Classical Heisenberg spins on the stacked triangular lattice, with J₁ and J₂

The infinite stacked triangular lattice consists of the integer points (x, y, z), with metric R² = x² + xy + y² + 2z². Each site has a classical unit vector S in three dimensions, and H = Σ J Sᵢ·Sⱼ, counting each pair once, with couplings labelled by symmetry class.

class | R² | example | pairs per site
1 | 1 | (0,0,0) to (1,0,0) | 3
2 | 2 | (0,0,0) to (0,0,1) | 1

Bound the ground-state energy per site, E₀, for (J₁, J₂) = (5, −1), (5, 2), (8, −5) and (20, 3).

The Luttinger–Tisza method relaxes |S| = 1 on every site to ⟨|S|²⟩ = 1 on average. The energy is then a quadratic form in Fourier modes, so E₀ ≥ min λ(k), where λ is Λ = ½ Σ J e^(ik·r), summed over the separations r. Here k·r = ux + vy + wz.
Λ = J₁(cos u + cos(u−v) + cos v) + J₂ cos w

Symmetric points of the zone give:
k₁ = (0°, 0°, 0°): 3J₁ + J₂
k₂ = (180°, 0°, 0°): J₂ − J₁
k₃ = (0°, 0°, 180°): 3J₁ − J₂
k₄ = (−120°, 120°, 0°): (2J₂ − 3J₁)/2
k₅ = (180°, 0°, 180°): −J₁ − J₂
k₆ = (−120°, 120°, 180°): (−3J₁ − 2J₂)/2

For (5, −1), in terms of each class's mean C = ⟨Sᵢ·Sⱼ⟩, the energy per site is E = 15C₁ − C₂ ≥ −16. A squared sum of the spins a, b, c, … of a cluster is never negative, and averaging it over the cluster's symmetry images constrains these means. Brackets give the classes of its pairs.
On the equilateral triangle a (0,0,0), b (1,0,0), c (0,1,0) [all pairs in class 1], ⟨|a + b + c|²⟩ = 3 + 6C₁, so L₁ = 1 + 2C₁ ≥ 0. So E + 17/2 = (15/2)L₁ + (1 − C₂) ≥ 0.
In floating point, λ = 14, −6, 16, −17/2, −4, −13/2 at the symmetric points. The least found is −17/2, at k₄.
Coplanar spins at azimuth k·r on the site at r, with k = (120°, −120°, 0°), all at polar angle 90° (as whenever none is given), have C = (−1/2, 1) and E = −17/2. So E₀ = −17/2. Relative to the size of the upper bound, the gaps were 88% (bonds) and 0 (squares). The lower bound used only ⟨|S|²⟩ = 1, so it holds for every mode. The uniform mode has eigenvalue 14, so at magnetization M, E ≥ −17/2 + (45/2)M², and a field h ≥ 45, which adds −hM, saturates the spins.

For (5, 2), E = 15C₁ + 2C₂ ≥ −17. Better, E + 19/2 = (15/2)L₁ + 2(1 + C₂) ≥ 0.
Here λ = 17, −3, 13, −11/2, −7, −19/2 at the symmetric points. The least found is −19/2, at k₆.
Coplanar spins with k = (120°, −120°, 180°) have C = (−1/2, −1) and E = −19/2. So E₀ = −19/2. The gaps were 79% (bonds) and 0 (squares).

For (8, −5), E = 24C₁ − 5C₂ ≥ −29. Better, E + 17 = 12L₁ + 5(1 − C₂) ≥ 0.
Here λ = 19, −13, 29, −17, −3, −7 at the symmetric points. The least found is −17, at k₄.
Coplanar spins with k = (120°, −120°, 0°) have C = (−1/2, 1) and E = −17. So E₀ = −17. The gaps were 71% (bonds) and 0 (squares).

For (20, 3), E = 60C₁ + 3C₂ ≥ −63. Better, E + 33 = 30L₁ + 3(1 + C₂) ≥ 0.
Here λ = 63, −17, 57, −27, −23, −33 at the symmetric points. The least found is −33, at k₆.
Coplanar spins with k = (120°, −120°, 180°) have C = (−1/2, −1) and E = −33. So E₀ = −33. The gaps were 91% (bonds) and 0 (squares).